A moment bootstrap for the t–J model on the two-leg ladder at n = 1/3

Spin-½ electrons move on an infinite one-dimensional lattice with sites A and B in each cell, and the operators c are projected so that no site is doubly occupied. Each cell's bonds, with the far end's cell offset in brackets, are of two types:
  α (legs): A–A(1), B–B(1)
  β (rungs): A–B
Each site has three bonds.

  H = Σ_bonds [−t T_ij + J(S_i·S_j − (1/4) n_i n_j)],

with T_ij = Σ_σ (c†_iσ c_jσ + h.c.), n_i = n_i↑ + n_i↓ and S_i the spin at i. Here t = 1 and J = 0.2. There are n = 1/3 electrons per site, or 2/3 per cell, and e is the ground-state energy per site. Which families of operators raise the lower bound on e most?

Bounds on e are rounded outwards (lower ones down, upper ones up), and a tiny safety margin can shift even round values. Gaps and percentages come from the rounded bounds.

For any operators O_a, the matrix ⟨O_a† O_b⟩ is positive semidefinite. The expectation values (moments) of a ground state averaged over the symmetries of H obey this. So the least energy of all symmetric moments that do, and that have the given density, is a lower bound, which a sum of squares certifies. Sites are named by position, so B1 is site B of cell 1. The equation of motion
  [c↑(A1), H] = −[c↑(A0) + c↑(B1) + c↑(A2)] − 0.05 [n(A0) + n(B1) + n(A2)] c↑(A1) + 0.1([S(A0) + S(B1) + S(A2)]·σ c(A1))↑ + 0.5 n(A1) [c↑(A0) + c↑(B1) + c↑(A2)] − (S(A1)·σ [c(A0) + c(B1) + c(A2)])↑
suggests which O to try, with σ the Pauli matrices.

Positive density matrices on single bonds, kept throughout, give e ≥ −1.0001. At that optimum the amplitudes g = ⟨c†_i↑ c_j↑⟩ around a site have Σg² = 3 × 0.1667² ≈ 0.083, within Pauli's limit ⟨n↑⟩(1 − ⟨n↑⟩) = 0.167 × 0.833 ≈ 0.139. Operators are taken from windows: those of radius 0 to 5, counted in bonds, around the sites A0 A1 hold 2, 6, 10, 14, 18 and 22 sites. Taking as O every c_i and c†_i in the largest window gives −0.8596. That optimum has Σg² = 2 × 0.1277² + 0.1667² ≈ 0.060. The site is empty, spin up or spin down with probabilities 0.667, 0.1665 and 0.1665, and Cauchy–Schwarz limits Σg² to 0.667 × 0.1665 ≈ 0.111. With windows of radius 0, 1, 2, 3 and 5 this bound is −1.0001, −0.9389, −0.8855, −0.8684 and −0.8596.

Upper bounds come from trial states. Uncorrelated sites, filled at random, have energy −1/120. A Fermi sea with one fixed spin direction on each site (a net spin of 0.17 per site) gives e ≤ −0.6460. Matrix-product states of bond dimension 16, 40 and 100 give e ≤ −0.7365, −0.7412 and −0.7421. A gap is the distance from a lower bound to −0.7421, relative to the energy −1/120 + 0.7421 ≈ 0.7338 gained over the uncorrelated sites.

Each round now tries every remaining family and keeps the best. One-site operators fill the window of radius 4, and the others that of radius 3, which has 18 bonds. Here a pair i, j is a bond; a triple i, j, k is any three connected sites; l is two bonds from i; ñ_i = n_i − 2/3. Adjoints and all spin components are included. The 5-site ρ is the density matrix of the sites A0 B0 A1 B1 A2. A ground state also has ⟨[H, O]⟩ = 0, which is tried for number-conserving O of low degree whose equation needs no new moments. Each entry is the rise of the rounded lower bound, in percent of the distance 0.1175 from −0.8596 to the upper bound, and 0 stands for anything under 0.05.
family | new moments at first | round 1 | round 2 | round 3 | round 4 | round 5 | round 6
{n_i, S_i, c†_i c_j} | 160 | 40.3 | 2.3 | 6.0 | kept | kept | kept
c_i c_j | 46 | 0 | 0 | 0 | 0 | 0 | 0
ñ_i c_j | 112 | 36.5 | 4.2 | 3.2 | 1.1 | kept | kept
S_i c_j | 175 | 67.9 | kept | kept | kept | kept | kept
S_i S_j | 64 | 0 | 0 | 0 | 0.4 | 0.4 | 0.2
ñ_i ñ_j | 24 | 0 | 0 | 0 | 0.1 | 0.1 | 0
c_i c_j c_k | 329 | 0 | 0 | 0.2 | 0 | 0.1 | 0
c_i c_l | 70 | 0 | 0 | 0 | 0 | 0 | 0
ñ_i c_l | 159 | 15.4 | 1.2 | 5.5 | 0.9 | 1.6 | kept
5-site ρ | 467 | 58.2 | 6.4 | kept | kept | kept | kept
⟨[H, O]⟩ = 0 | 0 | no equations | no equations | 0.3 | 0.5 | 0.3 | 0.2
Once 5-site ρ is in, the gain from ñ_i c_l grows from 1.2% to 5.5%. Once 5-site ρ is in, the gain from {n_i, S_i, c†_i c_j} grows from 2.3% to 6.0%. Most of what 5-site ρ offered in round 1 is also supplied by S_i c_j. Most of what {n_i, S_i, c†_i c_j} offered in round 1 is also supplied by S_i c_j.

In the ladder each row adds to those above it. The last columns are some uncertified means at one optimum. Sums and limits use their unrounded values.
added | moments | largest matrix | seconds for this solve alone | lower bound | gap | T_ij on α | S_i·S_j on α | n_i n_j on α | T_ij on β | S_i·S_j on β | Σg² | its Cauchy–Schwarz limit
bonds only | 7 | 2 | <0.1 | −1.0001 | 35% | 0.667 | 0.000 | 0.000 | 0.667 | 0.000 | 0.083 | 0.111
c_i | 27 | 22 | <0.1 | −0.8596 | 16% | 0.511 | −0.059 | 0.078 | 0.667 | 0.000 | 0.060 | 0.111
S_i c_j | 202 | 58 | 0.3 | −0.7798 | 5.1% | 0.486 | −0.020 | 0.083 | 0.562 | −0.030 | 0.049 | 0.111
5-site ρ | 634 | 58 | 1 | −0.7723 | 4.1% | 0.483 | −0.017 | 0.055 | 0.557 | −0.032 | 0.049 | 0.111
{n_i, S_i, c†_i c_j} | 760 | 58 | 1 | −0.7653 | 3.2% | 0.487 | −0.020 | 0.058 | 0.532 | −0.038 | 0.047 | 0.111
ñ_i c_j | 925 | 94 | 2 | −0.7640 | 3.0% | 0.485 | −0.021 | 0.060 | 0.534 | −0.038 | 0.047 | 0.111
ñ_i c_l | 1258 | 138 | 4 | −0.7621 | 2.7% | 0.484 | −0.020 | 0.061 | 0.532 | −0.038 | 0.047 | 0.111
⟨[H, O]⟩ = 0 | 1258 | 138 | 4 | −0.7619 | 2.7% | 0.481 | −0.021 | 0.063 | 0.536 | −0.038 | 0.047 | 0.111
all the others at once | 1800 | 138 | 7 | −0.7616 | 2.7% | 0.481 | −0.021 | 0.063 | 0.536 | −0.038 | 0.047 | 0.111

From the bound −0.7619 after round 6, leaving out 5-site ρ costs 0.0083; c_i costs 0.0068; S_i c_j costs 0.0032; ñ_i c_l costs 0.0017; ñ_i c_j costs 0.0017; {n_i, S_i, c†_i c_j} costs 0.0010; ⟨[H, O]⟩ = 0 costs 0.0002.

The gap 0.0195 of the best bound splits among the terms of H by the difference of their uncertified means:
term | coefficient per site | mean in the bound | in the best trial state | part of the gap
T_ij on α bonds | −1 | 0.4808 | 0.4642 | 0.0166
T_ij on β bonds | −0.5 | 0.5363 | 0.5287 | 0.0038
S_i·S_j on β bonds | 0.1 | −0.0381 | −0.0433 | −0.0005
Three smaller terms, not listed, make up −0.0005. These approximate parts add up to 0.0194.

Result: −0.7616 ≤ e ≤ −0.7421, a gap of 2.7%. The best mean-field energy found, −0.6460, is too high by 0.0961 to 0.1156.